Magnetization steps of spins 1/2 on an open chain of 11

All 11 sites have spin s = 1/2. H = Σ J Sᵢ·Sⱼ over 10 bonds:
J = 2 on 1–2, 2–3, 4–5, 5–6, 6–7, 7–8, 9–10, 10–11
J = 1 on 3–4, 8–9
Bound the lowest energy E(S) of each total spin. With M the total Sᶻ, which M are provably the ground state's in H − hM?

Bounds on E(S) are rounded outwards (lower ones down, upper ones up), and the largest ε is rounded up. Gaps, steps and percentages come from the printed numbers.

The polarized state has E(11/2) = 8×0.5 + 2×0.25 = 4.5. A magnon Σ uᵢS⁻ᵢ lowers this by ε if εuᵢ = Σⱼ J sⱼ(uᵢ − uⱼ). Here Σⱼ J sⱼ is 1 on {1,11}, 2 on {2,5,6,7,10} and 1.5 on {3,4,8,9}, which leads to ε(ε⁵ − 8ε⁴ + 22ε³ − 24ε² + 9ε − 1/2)(ε⁵ − 10ε⁴ + 36ε³ − 56ε² + 35ε − 11/2) = 0. The largest ε is just under 3.6849. Magnons are bosons whose hard cores and SᶻSᶻ repulsion (J > 0) only raise the energy, so E(11/2 − k) ≥ 4.5 − 3.6849k, and ε is the saturation field.

For S = 5/2, split H − (7/2)M into solvable pieces, whose minima add up to a lower bound. S(A) sums the spins on the sites A, and a ⊗ b → c gives the sizes of two spins and of their sum. M′ is a piece's own M:
  (1/2) S₁·S₂ − (1/2)M′ is least at 1/2 ⊗ 1/2 → 0: (1/2)×(−3/4) − (1/2)×0 = −3/8; likewise S₁₀·S₁₁
  (1/2) S₃·S₄ − (1/2)M′ is least at 1/2 ⊗ 1/2 → 0: (1/2)×(−3/4) − (1/2)×0 = −3/8; likewise S₈·S₉
  (7/4) S₄·S₅ − (7/4)M′ is least at 1/2 ⊗ 1/2 → 0: (7/4)×(−3/4) − (7/4)×0 = −21/16; likewise S₇·S₈
  (11/8) S₅·S₆ − (11/8)M′ is least at 1/2 ⊗ 1/2 → 0: (11/8)×(−3/4) − (11/8)×0 = −33/32; likewise S₆·S₇
  (3/2) S₂·S(1,3) − (9/4)M′ is least at 1/2 ⊗ 1 → 1/2: (3/2)×(−1) − (9/4)×(1/2) = −21/8; likewise S₁₀·S(9,11)
  (1/2) S₃·S(2,4) − (3/4)M′ is least at 1/2 ⊗ 1 → 1/2: (1/2)×(−1) − (3/4)×(1/2) = −7/8; likewise S₉·S(8,10)
  (1/4) S₅·S(4,6) − (3/8)M′ is least at 1/2 ⊗ 1 → 1/2: (1/4)×(−1) − (3/8)×(1/2) = −7/16; likewise S₇·S(6,8)
  (3/8) S₆·S(5,7) is least at 1/2 ⊗ 1 → 1/2: (3/8)×(−1) = −3/8
Bonds in several pieces get their full J: 3/2 + 1/2 = 2 on 1–2, 2–3; 2×1/2 = 1 on 3–4; 7/4 + 1/4 = 2 on 4–5; 11/8 + 3/8 + 1/4 = 2 on 5–6 (and bonds equivalent by symmetry). The pieces' fields total 9/4 + 1/2 = 11/4 on 1, 11; 9/4 + 3/4 + 1/2 = 7/2 on 2, 3, 9, 10; 7/4 + 3/4 + 1/2 + 3/8 = 27/8 on 4, 8; 7/4 + 11/8 + 3/8 = 7/2 on 5, 7; 2×11/8 + 2×3/8 = 7/2 on 6. The field missing on single spins costs at most 2×(3/4)×(1/2) + 2×(1/8)×(1/2) = 7/8. The sum is −2×3/8 − 2×3/8 − 2×21/16 − 2×33/32 − 2×21/8 − 2×7/8 − 2×7/16 − 3/8 − 7/8 = −245/16, so at M = S, E(S) ≥ −245/16 + (7/2)S.

A moment bound minimizes ⟨H⟩ requiring only ⟨O†O⟩ ≥ 0 for spin polynomials O of a given degree (at degree 3, scalars and vectors on connected sites), and that S² acts as S(S+1) in the moments used. From degree 2 it also uses two facts about a sector's lowest state: ⟨[H, Sᵢ·Sⱼ×Sₖ]⟩ = 0, and ⟨[O, [H, O]]⟩ ≥ 0 for O = Σ c Sᵢ·Sⱼ. At S = 5/2 the sizes are 30 (<0.1 s), 540 (0.4 s) and 708 (0.7 s) moments. Certified bounds on E(S), with the pieces retuned for each S:
S | multiplets | magnons ≥ | pieces ≥ | degree 1 ≥ | degree 2 ≥ | degree 3 ≥ | trial ≤
9/2 | 10 | 0.815 | 0.500 | −6.887 | 0.815 | 0.815 | 0.816
7/2 | 44 | −2.870 | −3.063 | −9.537 | −2.478 | −2.392 | −2.331
5/2 | 110 | −6.555 | −6.563 | −11.512 | −5.495 | −5.447 | −5.427
3/2 | 165 | −10.240 | −9.000 | −12.807 | −7.806 | −7.792 | −7.787
1/2 | 132 | −13.925 | −9.000 | −13.501 | −8.386 | −8.385 | −8.383

Relative to the spectrum's width, about 4.5 + 8.383 = 12.883, the worst gaps to the trial energies are 43% for magnons (at S = 1/2), 9.4% for pieces (at S = 3/2), 60% for degree 1 (at S = 9/2), 1.1% for degree 2 (at S = 7/2) and 0.47% for degree 3 (at S = 7/2).

M = S is lowest wherever its trial energy − hS is below the lower bound − hS′ of every other spin S′. That proves these steps below saturation:
  M = 1/2 between h = 0 and −7.792 + 8.383 = 0.591
  M = 3/2 between h = −7.787 + 8.385 = 0.598 and −5.447 + 7.787 = 2.34
  M = 5/2 between h = −5.427 + 7.792 = 2.365 and −2.392 + 5.427 = 3.035
  M = 7/2 between h = −2.331 + 5.447 = 3.116 and 0.815 + 2.331 = 3.146
  M = 9/2 between h = 0.816 + 2.392 = 3.208 and 4.5 − 0.816 = 3.684
The widest of these, at 3/11 of the full M, spans 47% of the saturation field. The graph is bipartite, so Lieb–Mattis gives S = 1/2 at h = 0 without any numerics.